Choosing N-representability conditions beyond P, Q and G: 6 electrons in 6 orbitals of vinylcyclopropane with its C1–H6 and C1–H7 bonds stretched to 2.30 Å

Vinylcyclopropane (C₅H₈, SMILES C=CC1CC1, with its heavy atoms numbered from the left), with its C1–H6 and C1–H7 bonds stretched from 1.08 to 2.30 Å. Bond lengths in Å: C1–C2 1.32. We keep 6 electrons in 6 atom-centred combinations of RHF/6-31G orbitals, and freeze the other 32. They are 1 = sp(C1), 2 = pz(C1), 3 = pz(C2), 4 = p(C1), 5 = s(H6), 6 = s(H7).

H = Σ h_pq E_pq + ½ Σ (pq|rs)(E_pq E_rs − δ_qr E_ps), where E_pq = a_p†a_q + b_p†b_q, and a and b annihilate up and down electrons. Our bounds are for this finite model, defined by these rounded integrals, with h_pq = h_qp, (pq|rs) = (qp|rs) = (rs|pq) and all others zero. All energies are in millihartree.
h11 = −2400, h22 = −2147, h33 = −1579, h44 = −2141, h55 = −1490, h66 = −1492, h14 = −2, h15 = −48, h16 = −46, h23 = −137, h45 = 21, h46 = −23, h56 = −17
(11|11) = 667, (11|22) = 559, (11|33) = 274, (11|44) = 558, (11|55) = 256, (11|66) = 254, (22|22) = 609, (22|33) = 331, (22|44) = 543, (22|55) = 226, (22|66) = 227, (33|33) = 621, (33|44) = 327, (33|55) = 167, (33|66) = 167, (44|44) = 602, (44|55) = 242, (44|66) = 243, (55|55) = 625, (55|66) = 138, (66|66) = 622
(12|12) = 88, (13|13) = 2, (14|14) = 89, (15|15) = 3, (16|16) = 3, (23|23) = 5, (24|24) = 31, (25|25) = 1, (26|26) = 1, (34|34) = 2, (45|45) = 5, (46|46) = 5
(11|15) = −9, (11|16) = −9, (11|23) = −16, (11|45) = 13, (11|46) = −13, (11|56) = 2, (22|15) = −5, (22|16) = −5, (22|23) = −9, (22|45) = 16, (22|46) = −16, (22|56) = 2, (33|14) = −1, (33|15) = −1, (33|16) = −1, (33|23) = −11, (33|45) = 9, (33|46) = −10, (33|56) = 1, (44|15) = −4, (44|16) = −3, (44|23) = −9, (44|45) = 18, (44|46) = −18, (44|56) = 1, (55|14) = −37, (55|15) = −12, (55|16) = −1, (55|23) = −1, (55|45) = 4, (55|46) = −3, (55|56) = 6, (66|14) = 38, (66|15) = −1, (66|16) = −12, (66|23) = −1, (66|45) = 3, (66|46) = −3, (66|56) = 6
(12|13) = −8, (12|25) = 2, (12|26) = 2, (12|35) = 1, (12|36) = 1, (14|15) = 1, (14|16) = −1, (14|45) = 6, (14|46) = 6, (15|16) = 1, (15|23) = 1, (15|45) = −2, (16|23) = 1, (16|46) = 2, (23|45) = −1, (23|46) = 1, (24|25) = 1, (24|26) = −1, (24|34) = −1, (45|46) = −1

How cheaply can we bound the energy E of the lowest singlet to within 0.5? The variational 2-RDM (two-electron reduced density matrix) lower bound, or bootstrap, is a semidefinite program. Its unknowns are the one- and two-body moments (expectation values), and it minimizes ⟨H⟩ under conditions that the true state meets. The moments that it finds, the minimizer, need not be those of any state. They can be taken real, and averaged over spin rotations and the changes of orbitals' signs that leave H unchanged. We start with the sum rules ⟨N⟩ = 6, ⟨E_pq N⟩ = 6⟨E_pq⟩ and ⟨S²⟩ = 0, and with ⟨O†O⟩ ≥ 0 for every O that removes two electrons (the P condition), adds two (Q) or moves one (G). At each step we try further conditions, going on to larger ones, up to a limit, if none gains much. We shortlist them by their results, and from that list keep the cheapest that meets the target, or else the cheapest that gains at least two thirds as much as the best.

For orbital 1, say, α1 = a1†a1, β1 = b1†b1, α1′ = 1 − α1, n1 = E11, m1 = 2 − n1, q1 = n1 − 1, S1 is its spin, and s1 projects on single occupation. A configuration lists the number of electrons in each orbital. The upper bound comes from a trial state, here the lowest singlet eigenvector, at −7327.02. Its main configurations, with their weights rounded down, are 211011 34.7%, 111111 15.6%, 202011 8.5%, 220011 7.3%, 111012 3.7%, 120111 3.6%. Numbers are computed in floating point unless they are called proved. Proved bounds are rounded outwards. Unproved energies and gains can be off by 1 in their last digit, as we round them so that they add up. Working uses the printed numbers, an expectation value given without working uses the unrounded moments, and a 0 may be a small number rounded.

Step 1. P, Q and G give −7342.29, which leaves a gap of 15.27. We show a few of the moments, rounded, in units of 10⁻³. We mostly pick ones that differ a lot from the trial state's, or that a test below depends on.
moment | meaning | trial state | minimizer
q1q2 | excess electrons in sp(C1) times excess electrons in pz(C1) | −25 | −45
S1·S2 | spin correlation of sp(C1) and pz(C1) | 31 | 65
S2·S3 | spin correlation of pz(C1) and pz(C2) | −510 | −521
S2·S4 | spin correlation of pz(C1) and p(C1) | 20 | 36
S2·S5 | spin correlation of pz(C1) and s(H6) | −30 | −54
E21² | a pair from sp(C1) to pz(C1) | −20 | −54
E41² | a pair from sp(C1) to p(C1) | −189 | −245
Against the trial state, the minimizer changes the terms of H that move no electrons by −14.0. Among the others, it saves most on moving a pair from sp(C1) to p(C1) (−5.0), then a pair from sp(C1) to pz(C1) (−3.0).

Erdahl's T1 condition is ⟨O†O + OO†⟩ ≥ 0 for any sum O of products of three annihilators. The three-body terms cancel. T2 is like T1, but for products of a creator followed by two annihilators. The negative eigenvalues of the whole T1 matrix, over spin orbitals, add up to −626 in those units, with most weight on products of the orbitals 125 (5%), 126 (5%), 234 (5%) and 146 (4%). Those of T2 add up to −2898, led by 2†23 (2%), 1†15 (2%), 1†16 (2%) and 3†23 (2%).

To find the numbered tests, we scan thousands of simple inequalities at the minimizer, and pick a few that it breaks, favouring short ones with a large estimated gain.

(1) This tests the amplitude for moving an electron from pz(C1) to pz(C2) with the T1 operators u = b1a2a3, v = a1b2a3 and w = a1a3b3, writing (u,v) for ⟨u†v + vu†⟩.
(u,u) = ⟨β1α2α3 + β1′α2′α3′⟩ = ⟨¼ + ¼ q1q2 + ¼ q1q3 + ¼ q2q3 − ⅓ S1·S2 − ⅓ S1·S3 + ⅓ S2·S3⟩ = 250 + ¼(−45) + ¼(48) + ¼(−295) − ⅓(65) − ⅓(−60) + ⅓(−521) ≈ 1.7
(v,v) = ⟨α1β2α3 + α1′β2′α3′⟩ = ⟨¼ + ¼ q1q2 + ¼ q1q3 + ¼ q2q3 − ⅓ S1·S2 + ⅓ S1·S3 − ⅓ S2·S3⟩ = 250 + ¼(−45) + ¼(48) + ¼(−295) − ⅓(65) + ⅓(−60) − ⅓(−521) = 309
(w,w) = ⟨α1α3β3 + α1′α3′β3′⟩ = ⟨½ − ½ s3 + ½ q1q3⟩ = 500 − ½(704) + ½(48) = 172
(u,v) = ⟨−a1†b2†b1a2⟩ = ⟨⅔ S1·S2⟩ = ⅔(65) ≈ 43
(u,w) = ⟨a1†b3†b1a2⟩ = ⟨⅙ E32 + ⅙ E32q1 + ⅓ E12E31⟩ = ⅙(893) + ⅙(580) + ⅓(−730) ≈ 2.2
(v,w) = ⟨b3†b2 − b3†b2α1 − b3†b2α3⟩ = ⟨⅙ E32 − ½ E32n3 − ⅓ E32q1 − ⅙ E12E31⟩ = ⅙(893) − ½(446) − ⅓(580) − ⅙(−730) ≈ −146
For O = 5u − v − w, (O,O) = 25(1.7) + 309 + 172 − 10(43) − 10(2.2) + 2(−146) = −220.5, which is impossible. The trial state gives 122.

(2) An odd number of electrons in pz(C1), pz(C2) and p(C1) leaves a net spin. With Y = q2 + q3 + q4 and T = S2 + S3 − S4, Y + 2Tz is odd, so its square is at least 1, and averaging over rotations gives 3Y² + 4T² ≥ 3.
⟨Y²⟩ = ⟨3 − s2 − s3 − s4 + 2 q2q3 + 2 q2q4 + 2 q3q4⟩ = 3000 − 701 − 704 − 347 + 2(−295) + 2(1) + 2(−8) = 644
⟨T²⟩ = ⟨¾ s2 + ¾ s3 + ¾ s4 + 2 S2·S3 − 2 S2·S4 − 2 S3·S4⟩ = ¾(701) + ¾(704) + ¾(347) + 2(−521) − 2(36) − 2(−24) = 248
⟨3Y² + 4T² − 3⟩ = 3(644) + 4(248) − 3000 = −76, which is impossible. The trial state gives 76. Mixing in 76/152 ≈ 50% of the trial state would repair it, so alone it can close at most that much of the gap.

Braces limit O to some orbitals. Three sets in braces give the orbitals for each of O's three factors. Doublet or quartet limits O to that spin. We can ask that a few orbitals have a positive reduced density matrix, with only the electron numbers and spins that the other orbitals can complete. Its higher moments are new unknowns, shared with any other condition on those orbitals.
A condition's cost is its number of Lagrange multipliers: one for an equation or inequality, and r(r + 1)/2 for each spin block with r rows, which makes 2034 for P, Q and G. Its least eigenvalue is that of its matrix at the current minimizer, in the moments' units, with a row for each distinct product of operators. Its gain is the rise in the bound when we add it and solve again. A density matrix has a row for each allowed state. Higher moments are chosen to make the least eigenvalue as large as possible, even where kept conditions share them.
To search for good orbitals for a type of condition, we estimate the gains of many choices, solve with up to three of the most promising, and list the best. Other candidates may just take the orbitals of a numbered test. In all we solve with 16 conditions, and list 8.
condition | cost | least eigenvalue | gain
(2) alone | 1 | – | 0.11
T1 on {1,2,3} | 37 | −12 | 1.62
T2 on {1,2} | 39 | 74 | 0.00
quartet T1 on {1,2,3,5,6} | 55 | −5.5 | 0.50
density matrix of {1,2,3} | 105 | −2.1 | 7.17
density matrix of {2,3,4} | 105 | −1.1 | 2.17
(1) for every choice of orbitals | 120 | – | 1.01
doublet T1 on {3}{1,2,3,6}{1,3,4,6} | 171 | −13 | 2.62
We keep the density matrix of {1,2,3}, and the gap falls to 8.10.

Step 2. The unit is now 10⁻⁴.
moment | meaning | trial state | minimizer
q2q4 | excess electrons in pz(C1) times excess electrons in p(C1) | −44 | −172
S2·S4 | spin correlation of pz(C1) and p(C1) | 205 | 438
S2·S6 | spin correlation of pz(C1) and s(H7) | −289 | −472
E51 | an electron from sp(C1) to s(H6) | 4158 | 4240
E41² | a pair from sp(C1) to p(C1) | −1891 | −2303

The negative eigenvalues of T1 add up to −3995, led by 146 (5%), 145 (5%), 156 (5%) and 234 (5%). Those of T2 add up to −18937, led by 6†14 (2%), 5†14 (2%), 4†46 (2%) and 4†45 (2%).

(3) This tests the amplitude for moving an electron from pz(C1) to pz(C2) with the T1 operators u = a2a3b4, v = b2a3a4 and w = a3b3a4.
(u,u) = ⟨α2α3β4 + α2′α3′β4′⟩ = ⟨¼ + ¼ q2q3 + ¼ q2q4 + ¼ q3q4 + ⅓ S2·S3 − ⅓ S2·S4 − ⅓ S3·S4⟩ = 4
(v,v) = ⟨β2α3α4 + β2′α3′α4′⟩ = ⟨¼ + ¼ q2q3 + ¼ q2q4 + ¼ q3q4 − ⅓ S2·S3 − ⅓ S2·S4 + ⅓ S3·S4⟩ = 3130
(w,w) = ⟨α3β3α4 + α3′β3′α4′⟩ = ⟨½ − ½ s3 + ½ q3q4⟩ = 1563
(u,v) = ⟨−a2†b4†b2a4⟩ = ⟨⅔ S2·S4⟩ = 292
(u,w) = ⟨a4†b3†b4a2⟩ = ⟨⅙ E32 + ⅙ E32q4 + ⅓ E42E34⟩ = −11
(v,w) = ⟨b3†b2 − b3†b2α3 − b3†b2α4⟩ = ⟨⅙ E32 − ½ E32n3 − ⅓ E32q4 − ⅙ E42E34⟩ = 1413
For O = 7u − v + w, (O,O) = 49(4) + 3130 + 1563 − 14(292) + 14(−11) − 2(1413) = −2179, which is impossible. The trial state gives 1791.

We solve with 15 conditions, and list 7.
condition | cost | least eigenvalue | gain
(3) with any coefficients | 6 | −43 | 0.21
T1 on {3}{4}{2,3} | 7 | −70 | 0.27
T1 on {1,4,6} | 37 | −57 | 0.57
T2 on {1,2} | 39 | 1241 | 0.00
quartet T1 on {1,2,3,5,6} | 55 | −40 | 0.08
density matrix of {1,5,6} | 105 | −6.0 | 1.79
doublet T1 on {3}{1,2,3,6}{1,3,4,6} | 171 | −73 | 0.32
We keep the density matrix of {1,5,6}, and the gap falls to 6.31.

Step 3.
moment | meaning | trial state | minimizer
q2q4 | excess electrons in pz(C1) times excess electrons in p(C1) | −44 | −134
S2·S4 | spin correlation of pz(C1) and p(C1) | 205 | 417
S2·S6 | spin correlation of pz(C1) and s(H7) | −289 | −451
E51 | an electron from sp(C1) to s(H6) | 4158 | 4197
E41² | a pair from sp(C1) to p(C1) | −1891 | −2168

The negative eigenvalues of T1 add up to −3061, led by 234 (6%), 146 (6%), 145 (6%) and 456 (5%). Those of T2 add up to −12470, led by 4†46 (3%), 4†45 (3%), 5†14 (2%) and 6†14 (2%).

(4) This tests the amplitude for moving an electron from pz(C1) to pz(C2) with the T1 operators u = a2a3b4, v = b2a3a4, w = a2b3a4 and x = a2b2a4.
(u,u) = ⟨α2α3β4 + α2′α3′β4′⟩ = ⟨¼ + ¼ q2q3 + ¼ q2q4 + ¼ q3q4 + ⅓ S2·S3 − ⅓ S2·S4 − ⅓ S3·S4⟩ = 2
(v,v) = ⟨β2α3α4 + β2′α3′α4′⟩ = ⟨¼ + ¼ q2q3 + ¼ q2q4 + ¼ q3q4 − ⅓ S2·S3 − ⅓ S2·S4 + ⅓ S3·S4⟩ = 3156
(w,w) = ⟨α2β3α4 + α2′β3′α4′⟩ = ⟨¼ + ¼ q2q3 + ¼ q2q4 + ¼ q3q4 − ⅓ S2·S3 + ⅓ S2·S4 − ⅓ S3·S4⟩ = 3661
(x,x) = ⟨α2β2α4 + α2′β2′α4′⟩ = ⟨½ − ½ s2 + ½ q2q4⟩ = 1486
(u,v) = ⟨−a2†b4†b2a4⟩ = ⟨⅔ S2·S4⟩ = 278
(u,w) = ⟨−a3†b4†b3a4⟩ = ⟨⅔ S3·S4⟩ = −227
(u,x) = ⟨−a3†b4†b2a4⟩ = ⟨−⅙ E32 − ⅙ E32q4 − ⅓ E42E34⟩ = 3
(v,w) = ⟨−a2†b3†b2a3⟩ = ⟨⅔ S2·S3⟩ = −3381
(v,x) = ⟨a3†a2 − a3†a2β2 − a3†a2α4⟩ = ⟨−⅙ E32 + ½ E32m2 − ⅙ E32q4 + ⅙ E42E34⟩ = 1336
(w,x) = ⟨−b3†b2 + b3†b2α2 + b3†b2α4⟩ = ⟨⅓ E32 − ½ E32m2 + ⅓ E32q4 + ⅙ E42E34⟩ = −1339
For O = 5u − 3v − 2w + x, (O,O) = 25(2) + 9(3156) + 4(3661) + 1486 − 30(278) − 20(−227) + 10(3) + 12(−3381) − 6(1336) − 4(−1339) = −2418, which is impossible. The trial state gives 1476. So alone it can close at most 2418/3894 ≈ 62% of the gap.

T2′ extends T2 by letting each of its two squares add its own single annihilators, on any of the same orbitals, to O.
We solve with 22 conditions, and list 9.
condition | cost | least eigenvalue | gain
(4) alone | 1 | – | 0.19
density matrix of {1,4} | 15 | 43 | 0.00
T1 on {1,4,6} | 37 | −22 | 0.12
T1 on {2,3,4} | 37 | −68 | 0.22
T2 on {1,2} | 39 | 1208 | 0.00
doublet T1 on {5}{1,4,5}{1,5,6} | 55 | −78 | 0.48
density matrix of {1,4,6} | 105 | −5.8 | 0.77
T1 on {1,4,5,6} | 220 | −107 | 1.72
T2′ on {4,5,6}†{4}{1,5,6} | 396 | −67 | 0.35
We keep T1 on {1,4,5,6}, and the gap falls to 4.59.

Step 4.
moment | meaning | trial state | minimizer
q2q4 | excess electrons in pz(C1) times excess electrons in p(C1) | −44 | −104
S2·S4 | spin correlation of pz(C1) and p(C1) | 205 | 432
S3·S4 | spin correlation of pz(C2) and p(C1) | −220 | −379
E21² | a pair from sp(C1) to pz(C1) | −201 | −329
E41² | a pair from sp(C1) to p(C1) | −1891 | −1992
Against the trial state, the minimizer changes the terms of H that move no electrons by −4.1. Among the others, it saves most on moving a pair from sp(C1) to pz(C1) (−1.1), then a pair from sp(C1) to p(C1) (−0.9), then an electron from sp(C1) to s(H6) (−0.6).

The negative eigenvalues of T1 add up to −1820, led by 234 (8%), 246 (5%), 345 (5%) and 346 (5%). Those of T2 add up to −8028, led by 2†23 (3%), 4†46 (2%), 4†45 (2%) and 4†25 (2%).

(5) This tests the amplitude for moving an electron from pz(C1) to pz(C2) with the T1 operators u = a2a3b4, v = a2b2a4, w = a2a3b5 and x = b2a3a4.
(u,u) = ⟨α2α3β4 + α2′α3′β4′⟩ = ⟨¼ + ¼ q2q3 + ¼ q2q4 + ¼ q3q4 + ⅓ S2·S3 − ⅓ S2·S4 − ⅓ S3·S4⟩ = 18
(v,v) = ⟨α2β2α4 + α2′β2′α4′⟩ = ⟨½ − ½ s2 + ½ q2q4⟩ = 1517
(w,w) = ⟨α2α3β5 + α2′α3′β5′⟩ = ⟨¼ + ¼ q2q3 + ¼ q2q5 + ¼ q3q5 + ⅓ S2·S3 − ⅓ S2·S5 − ⅓ S3·S5⟩ = 81
(x,x) = ⟨β2α3α4 + β2′α3′α4′⟩ = ⟨¼ + ¼ q2q3 + ¼ q2q4 + ¼ q3q4 − ⅓ S2·S3 − ⅓ S2·S4 + ⅓ S3·S4⟩ = 3136
(u,v) = ⟨−a3†b4†b2a4⟩ = ⟨−⅙ E32 − ⅙ E32q4 − ⅓ E42E34⟩ = 0
(u,w) = ⟨−b5†b4 + b5†b4α2 + b5†b4α3⟩ = ⟨⅙ E54 + ⅓ E54q2 + ⅓ E54q3 + ⅙ E24E52 + ⅙ E34E53⟩ = −12
(u,x) = ⟨−a2†b4†b2a4⟩ = ⟨⅔ S2·S4⟩ = 288
(v,w) = ⟨−a3†b5†b2a4⟩ = ⟨−⅙ E32E54 − ⅓ E52E34⟩ = −93
(v,x) = ⟨a3†a2 − a3†a2β2 − a3†a2α4⟩ = ⟨−⅙ E32 + ½ E32m2 − ⅙ E32q4 + ⅙ E42E34⟩ = 1353
(w,x) = ⟨−a2†b5†b2a4⟩ = ⟨−⅙ E54 − ⅙ E54q2 − ⅓ E24E52⟩ = −95
For O = 7u + v + w − x, (O,O) = 49(18) + 1517 + 81 + 3136 + 14(0) + 14(−12) − 14(288) + 2(−93) − 2(1353) − 2(−95) = −1286, which is impossible. The trial state gives 1773.

We solve with 28 conditions, and list 12. From a long list like this one we also drop some at random, but never the best of all.
condition | cost | least eigenvalue | gain
T1 on {2,3,4} | 37 | −51 | 0.19
quartet T1 on {1,2,3,5,6} | 55 | −19 | 0.02
T2′ on {1,2} | 81 | 368 | 0.00
density matrix of {2,3,4} | 105 | −8.6 | 0.56
T1 on {2,3,4,5} | 220 | −55 | 0.21
T2 on {2,3,4} | 423 | −61 | 0.18
T1 on {1,2,3,4,6} | 875 | −61 | 0.27
T1 on {2,3}{1,4,5}{1,3,4,5,6} | 900 | −100 | 0.52
T2′ on {2,3,4,5,6}†{2,3}{2,4} | 1155 | −113 | 0.33
T2′ on {2,3,4,5,6}†{2,3}{2,3,4} | 1395 | −115 | 0.34
density matrices of {1,2,3,4} and {1,4,5,6} | 1720 | −3.0 | 2.38
all of T1 | 2695 | −116 | 1.41
We keep the density matrices of {1,2,3,4} and {1,4,5,6}, and the gap falls to 2.21.

Step 5.
moment | meaning | trial state | minimizer
S2·S5 | spin correlation of pz(C1) and s(H6) | −299 | −355
S2·S6 | spin correlation of pz(C1) and s(H7) | −289 | −347
S3·S4 | spin correlation of pz(C2) and p(C1) | −220 | −291
E51 | an electron from sp(C1) to s(H6) | 4158 | 4204
E61 | an electron from sp(C1) to s(H7) | 4092 | 4137

The negative eigenvalues of T1 add up to −559, led by 156 (5%), 223 (5%), 136 (4%) and 135 (4%).

We solve with 4 conditions, and list 3.
condition | cost | least eigenvalue | gain
quartet T1 | 210 | −6.7 | 0.00
density matrix of {1,3,4,5} | 860 | −0.68 | 0.93
all of T1 | 2695 | −65 | 0.32
We keep the density matrix of {1,3,4,5}, and the gap falls to 1.28.

Step 6.
moment | meaning | trial state | minimizer
S2·S6 | spin correlation of pz(C1) and s(H7) | −289 | −357
S3·S5 | spin correlation of pz(C2) and s(H6) | 258 | 221
S3·S6 | spin correlation of pz(C2) and s(H7) | 250 | 324
E61 | an electron from sp(C1) to s(H7) | 4092 | 4126
E21² | a pair from sp(C1) to pz(C1) | −201 | −218

The negative eigenvalues of T1 add up to −236, led by 233 (7%), 133 (6%), 236 (5%) and 123 (5%). Those of T2 add up to −1208, led by 1†23 (3%), 3†23 (3%), 3†26 (3%) and 6†16 (3%).

A triangle inequality says that the probabilities of an occupation pattern on three spin orbitals and of its opposite have a nonnegative sum.
We solve with 10 conditions, and list 5.
condition | cost | least eigenvalue | gain
all triangle inequalities | 440 | 9.4 | 0.00
T2′ on {1,2,3} | 606 | 1.1 | 0.00
density matrix of {1,2,4,6} | 860 | −0.62 | 1.01
T2 on {1,2,3,5} | 2380 | −0.04 | 0.00
all of T1 | 2695 | −32 | 0.11
We keep the density matrix of {1,2,4,6}, and the gap falls to 0.27.

These six additions cost 3870, and meet the target. Leaving out each addition in turn would lose 0.00, 0.00, 0.00, 1.41, 1.03 and 1.01. So T1 on {1,4,5,6}, the costliest that the target can spare, could now be dropped, which would save 220 and leave a gap of 0.27. For comparison, P, Q and G would leave 4.44 with all of T1 at a cost of 2695, or 0.61 with all of T2′ at a cost of 30201.

For the conditions that we kept, the Lagrange multipliers write H as a constant plus terms with nonnegative expectation values (a sum-of-squares certificate, too long to print). Rounding them and the trial state, checking in exact arithmetic and rounding the result outwards proves −7327.29 ≤ E ≤ −7327.01.
Evaluating the certificate in the trial state shows where the remaining gap is, rounded so as to add up: 0.02 in P, 0.05 in Q, 0.16 in G, 0.02 in the density matrices of {1,2,3,4} and {1,4,5,6}, 0.01 in the density matrix of {1,3,4,5} and 0.01 in the density matrix of {1,2,4,6}. The other conditions have under 0.01 each.